The transverse-field Ising model on a cuboctahedron with capped triangles, at Γ = 0.5

With Pauli matrices on 20 sites, H = C − Γ Σ Xᵢ and C = Σ J ZᵢZⱼ over 48 bonds:
J = 1 on the path 1–2–…–20, 1–13, 1–14, 2–4, 2–13, 2–14, 2–19, 3–19, 4–6, 4–11, 4–19, 5–11, 6–8, 6–11, 6–20, 7–20, 8–10, 8–15, 8–20, 9–15, 10–12, 10–13, 10–15, 11–13, 14–16, 14–17, 15–17, 17–19, 17–20, 18–20
Bound the lowest energy E₀.

Bounds are rounded outwards (lower ones down, upper ones up), and the values g(b) are rounded down before they are summed. Errors come from the printed bounds.

C is least, −16, in 450 configurations, such as {2,3,6,8,10,11,14,17,18} down, which frustrates 1–13, 2–3, 2–14, 4–5, 4–19, 6–8, 6–11, 7–20, 8–10, 9–15, 10–11, 12–13, 14–17, 15–16, 17–18, 19–20. So −16 − 20×0.5 = −26 ≤ E₀ ≤ −16. Give each site half of its bonds' energy, of size at most ½Σ|J|. Xᵢ anticommutes with that, so E₀ ≥ −8×√(0.5² + 1.5²) − 12×√(0.5² + 3²) ≥ −49.146. That ignores frustration. Sharing out only 0.05C, and bounding the rest by C's minimum, E₀ ≥ −0.95×16 − 8×√(0.5² + 0.075²) − 12×√(0.5² + 0.15²) ≥ −25.509.

No off-diagonal element is positive, so E₀ ≥ min Hψ/ψ over configurations, for any ψ > 0 (Barta). Take ψ = r^(C/2) with r = 0.687. If flipping site i raises C by 2bᵢ, then Hψ/ψ = Σ g(bᵢ) with g(b) = −b/2 − 0.5×0.687ᵇ, which is at least −3.053 at b = 6, −2.112 at 4, −1.663 at 3, −1.236 at 2, −0.844 at 1, −0.5 at 0, −0.228 at −1, −0.06 at −2, −0.043 at −3, −0.245 at −4, −1.756 at −6. The worst configuration at 7 of the 29 values of C:
C | configurations | down spins of the worst | Hψ/ψ
−16 | 450 | {2,3,6,8,10,11,14,17,18} | 12g(2) + 8g(1) ≥ −21.584
−14 | 4560 | {2,3,6,8,10,11,14,17} | g(4) + 9g(2) + 7g(1) + 2g(0) + g(−1) ≥ −20.372
−12 | 20,752 | {2,4,8,10,11,14,17} | 2g(4) + 7g(2) + 6g(1) + 2g(0) + 2g(−1) + g(−2) ≥ −19.456
2 | 107,664 | {1,2,3,6,7,10,11} | g(4) + 5g(2) + 5g(1) + g(0) + g(−1) + 3g(−2) + 2g(−3) + g(−4) + g(−6) ≥ −15.507
12 | 21,824 | {4,6,8,10} | 2g(4) + 2g(2) + 3g(1) + g(0) + 2g(−1) + 2g(−2) + 3g(−3) + 3g(−4) + 2g(−6) ≥ −14.68
22 | 3264 | {5,8,10} | 2g(4) + g(3) + g(1) + 2g(−1) + 3g(−2) + 4g(−3) + 3g(−4) + 4g(−6) ≥ −15.298
48 | 2 | {} | 8g(−3) + 12g(−6) ≥ −21.416
The other 22 values of C give at least −18.54, so Barta's bound is E₀ ≥ −21.584.

The eigenvector certifies −18.75613 ≤ E₀ ≤ −18.75612. It has mean X ≈ 0.60, and weight ≈ 0.22 on the 450 minima of C. Optimized Barta and Rayleigh bounds, with sizes counted after symmetry, and errors from that upper end relative to the 2.75612 that it gains below −16:
  log ψ ∝ C (1 parameter, 1 s): −21.577 (102%) and −18.582 (6.3%)
  a weight per bond (2 parameters, 0.9 s): −21.514 (100%) and −18.590 (6.0%)
  + ZᵢZⱼ at distance 2 (6 parameters, 1 s): −20.710 (71%) and −18.671 (3.1%)
  + all ZᵢZⱼ (10 parameters, 1 s): −20.563 (66%) and −18.678 (2.8%)
  + any function of each bᵢ (15 parameters, 3 s): −19.127 (13%) and −18.744 (0.44%)
Minimizing ⟨H⟩ subject only to ⟨O†O⟩ ≥ 0 needs no enumeration. It gives −19.569 (29%; 32 moments) with O spanned by 1 and single Paulis, −19.569 (29%; 84 moments, 0.1 s) with bond ZZ too and −18.845 (3.2%; 648 moments, 5 s) with all bond strings.

The two simple lower bounds at other fields, each retuned, with wC shared out among the sites and the rest bounded by C's minimum:
Γ | w | anticommutation ≥ | r | Barta ≥ | E₀ ≤
0.25 | 0.05 | −20.79 | 0.612 | −18.35 | −16.56
1 | 0.15 | −34.96 | 0.7661 | −29.18 | −26.18
3 | 0.4 | −72.85 | 0.8797 | −64.98 | −63.02
10 | 1 | −206.18 | 0.9552 | −201.91 | −201.09